Certified bond orders and spin densities of a C₁₂H₁₂ non-Kekulé diradical with one hexagon in the Hubbard model

The molecule is C₁₂H₁₂, with the SMILES [CH2]C1=CC(=C)C(=CC=C)C([CH2])=C1. Its 12 carbons, numbered in that order, have one π orbital each, and the 12 bonds are 1–2–3–4–5, 6–7–8–9, 10–11, 2–12, 4–6, 6–10 and 10–12. The Hamiltonian is H = −t Σ hᵢⱼ + U Σ nᵢ↑nᵢ↓, where hᵢⱼ = Σσ (c†ᵢσ cⱼσ + h.c.) hops along a bond. Here t = 1 and U = 1.5, so energies are in units of t.

Consider the lowest state of this finite lattice model with 12 π electrons and total spin S = Sᶻ = 1, or the equal mixture if there are several. We bound its expectation values of 12 local operators X, such as h₈₉, Sᶻ₁, n₁↑n₁↓ and S₈·S₉. A bond's order is ⟨hᵢⱼ⟩/2.

Bounds are rounded outwards (lower ones down, upper ones up). Ratios and percentages come from the printed numbers.

The Hückel levels are ±2.333, ±1.671, ±1.414, ±1.265, ±0.405 and 0 (twice), so 12 free electrons leave an open shell, with two in the two orbitals at 0. A Lanczos vector of spin 1 over 627,264 determinants shows that the lowest triplet has ⟨H⟩ ≤ −10.5170, against −10.1164 for the best determinant found, a correlation energy of 0.4006. So that triplet's ⟨X⟩ lies between the least and greatest values over all moments that obey its ceiling on ⟨H⟩, make ⟨A†B⟩ a positive semidefinite matrix, and have ⟨A†Z⟩ = 0 for Z = Σnᵢ − 12 and the total Sᶻ − 1 and S⁺. They are also invariant under particle–hole conjugation and the symmetry (3↔12, 4↔10, 5↔11). A and B run over 1, cᵢσ, nᵢ, nᵢ↑nᵢ↓, cᵢ↑cᵢ↓ and the spins Sᵢ and the families below, together with adjoints, spin-rotated images and i ↔ j.

level | added | moments | ⟨H⟩ ≥ | room under the ceiling | room/correlation energy | seconds for all X
1 | nᵢ↓cᵢ↑ on the 12 atoms | 474 | −10.9027 | 0.3857 | 96% | 4.3
2 | Sᶻᵢcⱼ↑ + S⁻ᵢcⱼ↓ on the 12 bonds | 904 | −10.6774 | 0.1604 | 40% | 16
3 | Sᶻᵢcₖ↑ + S⁻ᵢcₖ↓ on the 16 pairs i, k two bonds apart | 1839 | −10.6054 | 0.0884 | 22% | 95
4 | stationarity conditions, ⟨[H, A†B]⟩ = 0, true of any eigenstate, for A and B of the form cᵢ↑ or nᵢ↓cᵢ↑ | 1953 | −10.6043 | 0.0873 | 22% | 130

Each end of each interval on ⟨X⟩ has its own verified certificate.

X | free electrons | level 1 | level 2 | level 3 | level 4 | symmetry-averaged trial state
h₁₂ | 1.297 | [0.24, 1.83] | [0.57, 1.66] | [0.739, 1.554] | [0.942, 1.410] | 1.208
h₂₃ | 1.034 | [0.49, 1.36] | [0.69, 1.29] | [0.789, 1.229] | [0.891, 1.139] | 1.026
h₃₄ | 1.125 | [0.48, 1.56] | [0.70, 1.43] | [0.804, 1.352] | [0.924, 1.229] | 1.085
h₄₆ | 0.799 | [0.34, 1.25] | [0.51, 1.12] | [0.580, 1.035] | [0.697, 0.934] | 0.798
h₈₉ | 1.723 | [0.58, 1.97] | [1.06, 1.90] | [1.225, 1.847] | [1.332, 1.768] | 1.631
h₈₉ − h₄₆ | 0.924 | [−0.40, 1.41] | [0.11, 1.24] | [0.314, 1.155] | [0.462, 1.013] | 0.833
Sᶻ₁ | 0.250 | [−0.29, 0.50] | [−0.12, 0.46] | [0.019, 0.434] | [0.050, 0.386] | 0.302
Sᶻ₂ | 0.000 | [−0.27, 0.26] | [−0.22, 0.16] | [−0.181, 0.097] | [−0.105, 0.021] | −0.056
n₁↑n₁↓ | 0.188 | [0.00, 0.36] | [0.03, 0.25] | [0.048, 0.204] | [0.074, 0.188] | 0.121
n₂↑n₂↓ | 0.250 | [0.08, 0.36] | [0.127, 0.288] | [0.147, 0.266] | [0.149, 0.264] | 0.207
S₄·S₆ | −0.060 | [−0.60, 0.60] | [−0.24, 0.02] | [−0.176, −0.009] | [−0.168, −0.016] | −0.081
S₈·S₉ | −0.278 | [−0.68, 0.68] | [−0.55, −0.16] | [−0.502, −0.223] | [−0.442, −0.247] | −0.380

Level 2 proves that bond 8–9 has a higher order than 4–6. No level proves that the interaction lowers ⟨n₁↑n₁↓⟩, that the interaction lowers ⟨S₈·S₉⟩ or that the spin density on atom 2 is negative, as in the trial state. Subtracting level 4's intervals of h₈₉ and h₄₆ would give [0.398, 1.071], 1.22 times as wide as bounding the difference itself. Stationarity narrows the intervals by 3% for n₂↑n₂↓ up to 55% for Sᶻ₂.

A worse trial state raises the ceiling. At level 3 the interval for h₄₆ then grows like this:

ceiling raised by | room | interval | width/√room
0 | 0.0884 | [0.580, 1.035] | 1.5
0.09 | 0.1784 | [0.472, 1.113] | 1.5
0.3 | 0.3884 | [0.294, 1.223] | 1.5
1 | 1.0884 | [−0.096, 1.378] | 1.4

From the first row to the third, the width goes as the room to the power 0.48, near the ½ expected if the least energy at fixed ⟨X⟩ is quadratic in ⟨X⟩.